Torsional levels of methyl pyruvate

Let φ be the O(terminal)–C–C–O dihedral angle of methyl pyruvate (SMILES COC(=O)C(C)=O), with the dihedral O–C–O–C near 0°. In cm⁻¹, on 2π-periodic functions,

H = −F d²/dφ² + V, F = 0.634, V = 464 + 241 cos φ − 253 cos 2φ − 5 cos 3φ + 30 cos 4φ + 5 cos 5φ.

V was fitted to MP2/def2-TZVP energies along a relaxed scan (rms error 0.8 cm⁻¹), and F to the inverse reduced moment of inertia; the rounded numbers define H. Let E₀ < E₁ < … be the levels whose states are even in φ. Bound the ground level E₀ and the spacings above it, and find what they prove about the shape of methyl pyruvate. All claims are about this model, not about experiment.

Bounds, including derived ones, the tabulated min U and any figure marked "at least" or "at most", are rounded outwards (lower ones down, upper ones up). Percentages come from the printed numbers.

Between 0° and 180°, V peaks at 79° (773.0). The well at 0° has V = 482.0000 and V″ = 211.0000, so its harmonic quantum is √(2·0.634·211.0000) = 16.3569 and its harmonic ground level 490.1785. The well at 180° has V = 0.0000 and V″ = 853.0000, so its harmonic quantum is √(2·0.634·853.0000) = 32.8877 and its harmonic ground level 16.4439.

For any S(φ), Barta's inequality with exp S gives E₀ ≥ min U, where U = V − 0.634(S″ + S′²). A cosine series S makes U a polynomial in cos φ, whose minimum is checked by Sturm's theorem.

S = −25.9 cos φ gives U ≈ 251.353 + 224.579 cos φ − 40.353 cos 2φ − 5.000 cos 3φ + 30.000 cos 4φ + 5.000 cos 5φ, with the minima 376 at 56° and 16.348 at 172°.

S = −33.608 cos φ − 1.913 cos 2φ gives a U with the minima 16.4702 at 70° and 16.4410 at 172°.

S = −33.519915 cos φ − 1.50101 cos 2φ + 0.170893 cos 3φ gives a U with the minima 16.470883 at 89°, 16.469950 at 166° and 16.469949 at 180°.

cosines in S | best min U found | distance to the upper bound 16.470202, relative to the zero-point energy 16.5 | time
1 | 16.34 | 0.79% | 80 ms
2 | 16.441 | 0.18% | 100 ms
3 | 16.46994 | 0.0016% | 200 ms

Excited levels need another argument. Keep cos mφ for m ≤ M. Within the omitted waves H ≥ 0.634m², and only the first 5 of them couple back, so a finite matrix bounds every level from below. That floor passes E₈ only from m ≈ √(491.0/0.634) = 27.8. The upper ends are Ritz values, and the results after this table use M = 42. Rows that would repeat the one above are left out.

M | E₀ | E₈ | time
12 | [−3, 17] | [213, 640] | 10 ms
18 | [16.46990, 16.47031] | [332, 535] | 10 ms
24 | [16.470201, 16.470202] | [437, 506] | 20 ms
30 | [16.470201, 16.470202] | [491.047054, 491.047055] | 20 ms

In this table Barta's bound with 3 cosines is passed at M = 24. The lowest harmonic level, 16.4439, is too low by at least 0.026.

With E₁ in [82.5044, 82.5045], the spacing E₁ − E₀ is 66.034 to 66.035. The same truncation works in the other sector, where the bounds are subtracted before rounding. Among sin mφ, the lowest level is 32.983 to 32.984 above E₀. E₀ is about 756.5 below the lowest peak, at 79°.

Which levels belong to the well at 0°? A Ritz vector's residual, over the certified distance to the neighbouring levels, bounds the error in any probability (Davis–Kahan), here by 5×10⁻⁶. The weights from 0° to 79°, with its symmetric images, are:

level | energy | weight
E₀ | [16.470201, 16.470202] | ≤ 0.001
E₁ | [82.5044, 82.5045] | ≤ 0.001
E₂ | [148.6604, 148.6605] | ≤ 0.001
E₅ | [344.9872, 344.9873] | ≤ 0.001
E₆ | [408.7447, 408.7448] | ≤ 0.001
E₇ | [471.1288, 471.1289] | ≤ 0.001
E₈ | [491.047054, 491.047055] | ≥ 0.999

The omitted levels, E₃ to E₄, have weights of at most 0.001. So E₈ is the first of these levels to lie mostly in that range, and it is below the well's rim, 773.0. That conformer of methyl pyruvate is 474.57 to 474.58 cm⁻¹ above the ground level. Against the well at 180°, the minima alone would say 482.00, and the harmonic levels 473.73.

Gaps and ratios use the printed bounds unless stated. Intermediate decimals and uncertified values are each rounded from full precision, but the harmonic levels and the differences between wells use the printed ones.